Weighted clusters for the spin-1/2 XXZ model in a field on the hyperoctagon lattice, Δ = 0.5, h = 0.4

Spins 1/2 sit on the infinite hyperoctagon lattice (the cubic three-coordinated net (10,3)-a). Its 3D cell has four sites (A1 to A4), and A3(0,1,0) is A3 shifted by (0,1,0) cells. Each cell's six bonds are equivalent, with J = 1: A1–A2, A1–A3(0,1,0), A1–A4(0,0,−1), A2–A3, A2–A4, A3–A4(1,0,0).
H = Σ J (SˣᵢSˣⱼ + SʸᵢSʸⱼ + Δ SᶻᵢSᶻⱼ) − h Σ Sᶻᵢ counts each bond once, with Δ = 0.5, h = 0.4 and ħ = 1. Bound the ground-state energy per site, e.

Bounds are rounded outwards (lower ones down, upper ones up). Unless stated otherwise, gaps and percentages come from the printed numbers.

Let t be the mean of ⟨SˣSˣ + SʸSʸ⟩ over the bonds, z that of ⟨SᶻSᶻ⟩ over the bonds and m that of ⟨Sᶻ⟩ over the sites. Then e = 1.5 t + 0.75 z − 0.4 m. Let each bond take the field (2/15)|J| from each end. One bond splits by its total Sᶻ, with levels −0.625, 0.375, −1/120, 31/120. Term by term, e ≥ −(3/2) × 0.625 = −0.9375.

Any state bounds e from above. These repeat a unit along the given cell vectors, perhaps with commuting or disjoint gates on top, so that interval arithmetic can evaluate them on the infinite lattice.
optimized unit | repeated by | e ≤
eight unentangled spins | (1,1,0) (1,0,1) (0,1,1) | −0.3927
eight spins with 12 commuting gates exp(−iθSᶻSᶻ), one a bond, in local axes | (1,1,0) (1,0,1) (0,1,1) | −0.4763
one 16-site cluster | (1,1,2) (1,−1,0) (0,1,−1) | −0.4598
one 16-site cluster joined by one 4-site and four 3-site gates | (1,1,2) (1,−1,0) (0,1,−1) | −0.4849

For Anderson's cluster bound, spread one cell's total couplings, 6 for t, 3 for z and −1.6 for m, over the matching terms in a cluster, to make an operator W. Averaged over its symmetry copies, ⟨W⟩ = 4e in the ground state, so e ≥ λ/4 for its lowest eigenvalue λ. The weights can be tuned, and other terms added with weights that cancel over equivalent places, since neither changes that average. These are six of 28 clusters tried with tuned weights, each the best trade-off of bound and simplicity in its size range, except V, picked as a weaker contrast:
I, A1 with its three neighbours: A1, A2, A3(0,1,0), A4(0,0,−1)
II, a bond with its four neighbours: A1, A2, A3, A4, A3(0,1,0), A4(0,0,−1)
III, A1 with its three neighbours and four further sites: A1, A2, A3(0,1,0), A4(0,0,−1), A2(0,1,0), A2(0,0,−1), A3(−1,0,−1), A4(1,1,0)
IV, A1 with its three neighbours and six further sites: A1, A2, A3(0,1,0), A4(0,0,−1), A3, A4, A2(0,1,0), A2(0,0,−1), A3(−1,0,−1), A4(1,1,0)
V, a decagon with two of its ten neighbours: A1, A2, A3, A4(1,0,0), A2(1,0,0), A1(1,0,0), A4(1,0,−1), A3(0,0,−1), A2(0,0,−1), A4(0,0,−1), A4, A2(1,0,−1)
VI, a bond with its four neighbours and eight further sites: A1, A2, A3, A4, A3(0,1,0), A4(0,0,−1), A3(−1,0,0), A4(1,0,0), A3(−1,0,−1), A4(1,1,0), A1(0,−1,0), A1(0,0,1), A2(0,1,0), A2(0,0,−1)

The table has certified lower bounds on e, with the number of free weights in brackets. The gap is from a row's best bound to the best trial state's energy, relative to that energy's magnitude, 0.4849.
cluster | sites | bonds | equal weights | tuned weights | added pair terms | added three-site terms | gap | seconds
I | 4 | 3 | −0.6132 | −0.5668 (1) | none free | none free | 17% | 0.2
II | 6 | 5 | −0.5982 | −0.5408 (3) | −0.5373 (5) | −0.5356 (10) | 10% | 0.6
III | 8 | 7 | −0.5878 | −0.5275 (10) | −0.5134 (22) | −0.5127 (79) | 5.7% | 2
IV | 10 | 9 | −0.5786 | −0.5178 (4) | −0.5116 (8) | −0.5112 (30) | 5.4% | 2
V | 12 | 12 | −0.5650 | −0.5446 (9) | −0.5166 (21) | −0.5149 (79) | 6.2% | 23
VI | 14 | 13 | −0.5685 | −0.5105 (9) | −0.5036 (33) | not run | 3.9% | 31
On VI, tuned weights close 69% of the gap from −0.5685 and added pair terms 8.3%. The 10 sites of IV beat the 12 of V by 0.0037.

Number the sites of VI from 1 to 14. Each row's terms share its weight evenly.
for | terms | equal weight | mean in a ground state of that W | tuned weight
t | 1–2 | 6/13 | −0.332 | 1.35
t | 1–5, 1–6, 2–3, 2–4 | 24/13 | −0.201 | 3.53
t | 3–8, 4–7, 5–10, 6–9 | 24/13 | −0.327 | 0.56
t | 3–11, 4–12, 5–13, 6–14 | 24/13 | −0.327 | 0.56
z | 1–2 | 3/13 | −0.117 | 0.35
z | 1–5, 1–6, 2–3, 2–4 | 12/13 | −0.059 | 0.94
z | 3–8, 4–7, 5–10, 6–9 | 12/13 | −0.126 | 0.86
z | 3–11, 4–12, 5–13, 6–14 | 12/13 | −0.126 | 0.85
m | 1, 2 | −8/35 | 0.061 | −0.74
m | 3, 4, 5, 6 | −16/35 | −0.075 | −0.66
m | 7, 8, 9, 10 | −16/35 | 0.272 | −0.1
m | 11, 12, 13, 14 | −16/35 | 0.272 | −0.1
Equal weights let t be −0.332 on 1–2 but −0.201 on the equivalent 1–5. Tuning gives these two terms the weights 1.4 and 0.88, and both means become −0.284 in a mixture of the tuned W's lowest states. For total Sᶻ = −2, −1, 0, 1, 2, W's lowest levels are −2.0023, −2.0309, −2.0424, −2.0416, −2.0286, and no other sector goes below the least of them. With these rounded weights, interval Cholesky factorization proves W ≥ −2.0424, so e ≥ −0.5106. The table's −0.5105 comes from a separate certificate, with the weights tuned to seven decimals.

That optimum still tells apart operators that the lattice makes equivalent. Added terms equalize the sets (a) and (b) in turn, each the best of up to four tried, using eight of the 24 further free weights.
set | added terms | mean just before its turn | weight
(a) | SˣSˣ + SʸSʸ on 1–3, 1–4, 2–5, 2–6 | 0.192 | −0.797
(a) | SˣSˣ + SʸSʸ on 1–9, 1–10, 2–7, 2–8 | 0.192 | −0.082
(a) | SˣSˣ + SʸSʸ on 1–13, 1–14, 2–11, 2–12 | 0.192 | −0.079
(a) | SˣSˣ + SʸSʸ on 3–4, 5–6 | 0.207 | 0.36
(a) | SˣSˣ + SʸSʸ on 7–12, 8–11, 9–14, 10–13 | 0.230 | 0.598
(b) | Sᶻ₁Sᶻ₃, Sᶻ₁Sᶻ₄, Sᶻ₂Sᶻ₅, Sᶻ₂Sᶻ₆ | 0.009 | 0.006
(b) | Sᶻ₁Sᶻ₉, Sᶻ₁Sᶻ₁₀, Sᶻ₂Sᶻ₇, Sᶻ₂Sᶻ₈ | 0.011 | −0.164
(b) | Sᶻ₁Sᶻ₁₃, Sᶻ₁Sᶻ₁₄, Sᶻ₂Sᶻ₁₁, Sᶻ₂Sᶻ₁₂ | 0.011 | −0.163
(b) | Sᶻ₃Sᶻ₄, Sᶻ₅Sᶻ₆ | 0.012 | −0.007
(b) | Sᶻ₈Sᶻ₁₁, Sᶻ₇Sᶻ₁₂, Sᶻ₁₀Sᶻ₁₃, Sᶻ₉Sᶻ₁₄ | 0.048 | 0.328
The twelve earlier weights are now 0.497, 3.647, 0.927, 0.929, 1.282, 0.501, 0.61, 0.607, −0.795, −0.656, −0.075, −0.074. With this rounding, W ≥ −2.0209, so e ≥ −0.5053, a gain of 0.0053. With unrounded weights, the two steps bring 65% and 35% of the gain. The table's −0.5036 comes from a separate certificate, with all 33 free weights tuned to seven decimals.

The best lower bound is the table's entry for VI with added pair terms, whose certificate isn't printed. So −0.5036 ≤ e ≤ −0.4849, which is 0.0922 to 0.1109 below the unentangled state's −0.3927. Diagonalizing 16 sites with periods (1,2,1) (1,0,1) (1,0,−1) gives an uncertified −0.5036.
uncertified mean | optimum of cluster VI | best trial state | difference × coefficient in e
t | −0.2811 | −0.2720 | 0.0137
z | −0.0749 | −0.0686 | 0.0047
m | 0.0642 | 0.0640 | 0.0001
The last column adds up to 0.0185, which differs from cluster VI's gap of 0.0187 owing to rounding.

Retuning cluster IV, without added terms, at other values of h gives these bounds, beside its uncertified means:
h | e ≥ | t | z | m
0 | −0.5054 | −0.29 | −0.08 | 0.00
0.2 | −0.5082 | −0.29 | −0.08 | 0.03
0.6 | −0.5346 | −0.28 | −0.07 | 0.10
0.8 | −0.5562 | −0.27 | −0.06 | 0.12
1.2 | −0.6211 | −0.25 | −0.02 | 0.20
Used as a trial state at another h, the original ground state has energy e + (−m)(h − 0.4), which can't be below that row's bound. Since e ≤ −0.4849, h = 1.2 gives m ≤ (−0.6211 + 0.4849)/(−0.8) ≤ 0.171 and h = 0 gives m ≥ (−0.5054 + 0.4849)/0.4 ≥ −0.052.